Weighted clusters for the mixed-spin (1, 1/2) Heisenberg model on a bond-depleted simple cubic lattice, J = (1, 1, 1, 1)

Spins 1 (A sites) and 1/2 (B, C and D sites) sit on an infinite simple cubic lattice with 1/3 of its bonds removed. Its 3D cell has eight sites (A1, A2, B, C1 to C4, D), and A2(−1,0,0) is A2 shifted by (−1,0,0) cells. Each cell's 16 bonds form four symmetry classes:
class 1, J₁ = 1: A1–A2, A1–A2(−1,0,0) (making chains)
class 2, J₂ = 1: B–D, B–D(1,0,0) (making chains)
class 3, J₃ = 1: A1–C1, A1–C2, A1–C3(−1,0,−1), A1–C4(−1,−1,0), A2–C1(0,0,−1), A2–C2(0,−1,0), A2–C3, A2–C4 (making sheets)
class 4, J₄ = 1: B–C1, B–C2, B–C3(0,1,0), B–C4(0,0,1) (making four-arm stars)
H = Σ J Sᵢ·Sⱼ counts each bond once, with ħ = 1. Bound the ground-state energy per site, e.

Bounds are rounded outwards (lower ones down, upper ones up), and a tiny safety margin can shift even round values. Unless stated otherwise, gaps and percentages come from the printed numbers.

Let c₁, c₂, c₃, c₄ be the means of ⟨S·S⟩ over each class. Then e = 0.25 c₁ + 0.25 c₂ + c₃ + 0.5 c₄. Adding angular momenta shows 2c₃ + c₄ ≥ −7/4 on a three-arm star (C1, B, A1, A2(0,0,1)), 2c₂ + 2c₄ ≥ −3/2 on a four-arm star (B, C1, C2, D, D(1,0,0)) and 2c₁ + 4c₃ ≥ −5 on a six-arm star (A1, C1, C2, C3(−1,0,−1), C4(−1,−1,0), A2, A2(−1,0,0)). Multiplying by 0.25, 0.125 and 0.125 and summing gives e ≥ −1.2500.

Any state bounds e from above. These repeat a unit along the given cell vectors, perhaps with commuting or disjoint gates on top, so that interval arithmetic can evaluate them on the infinite lattice.
optimized unit | repeated by | e ≤
16 unentangled spins | (1,1,1) (1,0,0) (0,1,−1) | −0.9375 + 10⁻⁶
16 spins with 32 commuting gates exp(−iθSᶻSᶻ), one a bond, in local axes | (1,1,1) (1,0,0) (0,1,−1) | −1.0958
two 8-site clusters | (1,1,1) (1,0,0) (0,1,−1) | −1.0184
two 8-site clusters joined by two 4-site and two 3-site gates | (1,1,1) (1,0,0) (0,1,−1) | −1.0735

For Anderson's cluster bound, spread one cell's total couplings, 2 for c₁, 2 for c₂, 8 for c₃ and 4 for c₄, over the matching terms in a cluster, to make an operator W. Averaged over its symmetry copies, ⟨W⟩ = 8e in the ground state, so e ≥ λ/8 for its lowest eigenvalue λ. The weights can be tuned, and other terms added with weights that cancel over equivalent places, since neither changes that average. These are five of 24 clusters tried with tuned weights, each the best trade-off of bound and simplicity in its size range, except III, picked as a weaker contrast:
I, a square with three of its ten neighbours: A1, C1, B, C2, A2(−1,0,0), A2, D
II, a square with five of its ten neighbours: A1, C1, B, C2, A2(−1,0,0), A2, D, C3(−1,0,−1), C4(−1,−1,0)
III, a hexagon with two of its 18 neighbours and two further sites: A1, A2, C3, A1(1,0,1), A2(0,0,1), C1, B, B(0,−1,0), D(1,0,0), D(0,−1,0)
IV, a square with six of its ten neighbours and one further site: A1, C1, B, C2, C3(−1,0,−1), C4(−1,−1,0), B(−1,−1,−1), A2, A2(−1,0,0), D, D(1,0,0)
V, a square with eight of its ten neighbours and one further site: A1, C1, B, C2, C3(−1,0,−1), C4(−1,−1,0), B(−1,−1,−1), A2, A2(−1,0,0), D, D(1,0,0), C3(0,1,0), C4(0,0,1)

The table has certified lower bounds on e, with the number of free weights in brackets. The gap is from a row's best bound to the best trial state's energy, relative to that energy's magnitude, 1.0958.
cluster | sites | bonds by class | equal weights | tuned weights | added pair terms | added four-site terms | gap | seconds
I | 7 | 2+1+2+2 | −1.3721 | −1.3721 (1) | −1.3721 (4) | −1.3721 (14) | 25% | 0.1
II | 9 | 2+1+4+2 | −1.2447 | −1.2434 (2) | −1.2348 (8) | −1.2347 (61) | 13% | 0.3
III | 10 | 2+2+4+2 | −1.3796 | none free | none free | none free | 26% | <0.1
IV | 11 | 2+2+4+4 | −1.2254 | −1.2154 (2) | −1.2100 (7) | −1.2100 (68) | 10% | 0.9
V | 13 | 2+2+4+6 | −1.2071 | −1.1954 (3) | −1.1739 (11) | not run | 7.1% | 3
On V, tuned weights close 11% of the gap from −1.2071 and added pair terms 19%. The 9 sites of II beat the 10 of III by 0.1449.

Number the sites of V from 1 to 13. Each row's terms share its weight evenly.
for | terms | equal weight | mean in a ground state of that W | tuned weight
c₁ | 1–8, 1–9 | 2 | −1.073 | 2
c₂ | 3–10, 3–11 | 2 | −0.400 | 2
c₃ | 1–2, 1–4 | 4 | −0.688 | 4.2
c₃ | 1–5, 1–6 | 4 | −0.671 | 3.8
c₄ | 2–3, 3–4 | 4/3 | −0.243 | 2.3
c₄ | 3–12, 3–13 | 4/3 | −0.309 | 1.5
c₄ | 5–7, 6–7 | 4/3 | −0.402 | 0.2
Equal weights let c₄ be −0.402 on 5–7 but −0.243 on the equivalent 2–3. Tuning gives these two terms the weights 0.10 and 1.2, and both means become −0.306 in a mixture of the tuned W's lowest states. For total Sᶻ = 2, 3, 4, 5, 6, W's lowest levels are −9.5629, −9.5629, −9.5629, −9.4598, −6.2769, and no other sector goes below the least of them. With these rounded weights, interval Cholesky factorization proves W ≥ −9.5629, so e ≥ −1.1954.

That optimum still tells apart operators that the lattice makes equivalent. Added terms equalize the sets (a), (b) and (c) in turn, each the best of up to four tried, using five of the eight further free weights.
set | added terms | mean just before its turn | weight
(a) | S·S on 2–4 | 0.250 | 4.664
(a) | S·S on 2–13, 4–12 | 0.224 | −5.224
(a) | S·S on 5–6 | 0.250 | 0.654
(a) | S·S on 12–13 | 0.250 | −0.094
(b) | S·S on 2–10, 2–11, 4–10, 4–11 | 0.226 | −2.575
(b) | S·S on 10–12, 10–13, 11–12, 11–13 | 0.245 | 2.575
(c) | S·S on 2–8, 2–9, 4–8, 4–9 | 0.471 | −1.975
(c) | S·S on 5–8, 5–9, 6–8, 6–9 | 0.485 | 1.975
The seven earlier weights are now 2, 2, 4.846, 3.154, 2.478, 1.518, 0.004. With this rounding, W ≥ −9.3970, so e ≥ −1.1747, a gain of 0.0207. With unrounded weights, the three steps bring 62%, 25% and 13% of the gain. The table's −1.1739 comes from a separate certificate, with all eleven free weights tuned to seven decimals.

The best lower bound is the table's entry for V with added pair terms, whose certificate isn't printed. So −1.1739 ≤ e ≤ −1.0958, which is 0.1583 to 0.2364 below the unentangled state's −0.9375. Quantum Monte Carlo on 768 sites at temperature 1/20 gives an uncertified −1.1170 ± 0.0003, 73% of the way from the lower bound to the upper.
uncertified mean | optimum of cluster V | best trial state | difference × coefficient in e
c₁ | −1.1150 | −1.0905 | 0.0061
c₂ | −0.3606 | −0.3429 | 0.0044
c₃ | −0.6579 | −0.5911 | 0.0668
c₄ | −0.2942 | −0.2929 | 0.0007
The last column adds up to 0.0780, which differs from cluster V's gap of 0.0781 owing to rounding.

Retuning cluster IV, without added terms, at other values of J₄ gives these bounds, beside its uncertified means:
J₄ | e ≥ | c₁ | c₂ | c₃ | c₄
0.25 | −1.1000 | −1.06 | −0.48 | −0.69 | −0.20
0.5 | −1.1314 | −1.07 | −0.42 | −0.69 | −0.29
0.75 | −1.1709 | −1.07 | −0.38 | −0.68 | −0.34
1.25 | −1.2636 | −1.08 | −0.32 | −0.67 | −0.40
1.5 | −1.3145 | −1.08 | −0.29 | −0.66 | −0.42
2 | −1.4221 | −1.08 | −0.25 | −0.65 | −0.44
Used as a trial state at another J₄, the original ground state has energy e + (0.5 c₄)(J₄ − 1), which can't be below that row's bound. Since e ≤ −1.0958, J₄ = 2 gives c₄ ≥ (−1.4221 + 1.0958)/0.5 ≥ −0.653 and J₄ = 0.25 gives c₄ ≤ (−1.1000 + 1.0958)/(−0.375) ≤ 0.012.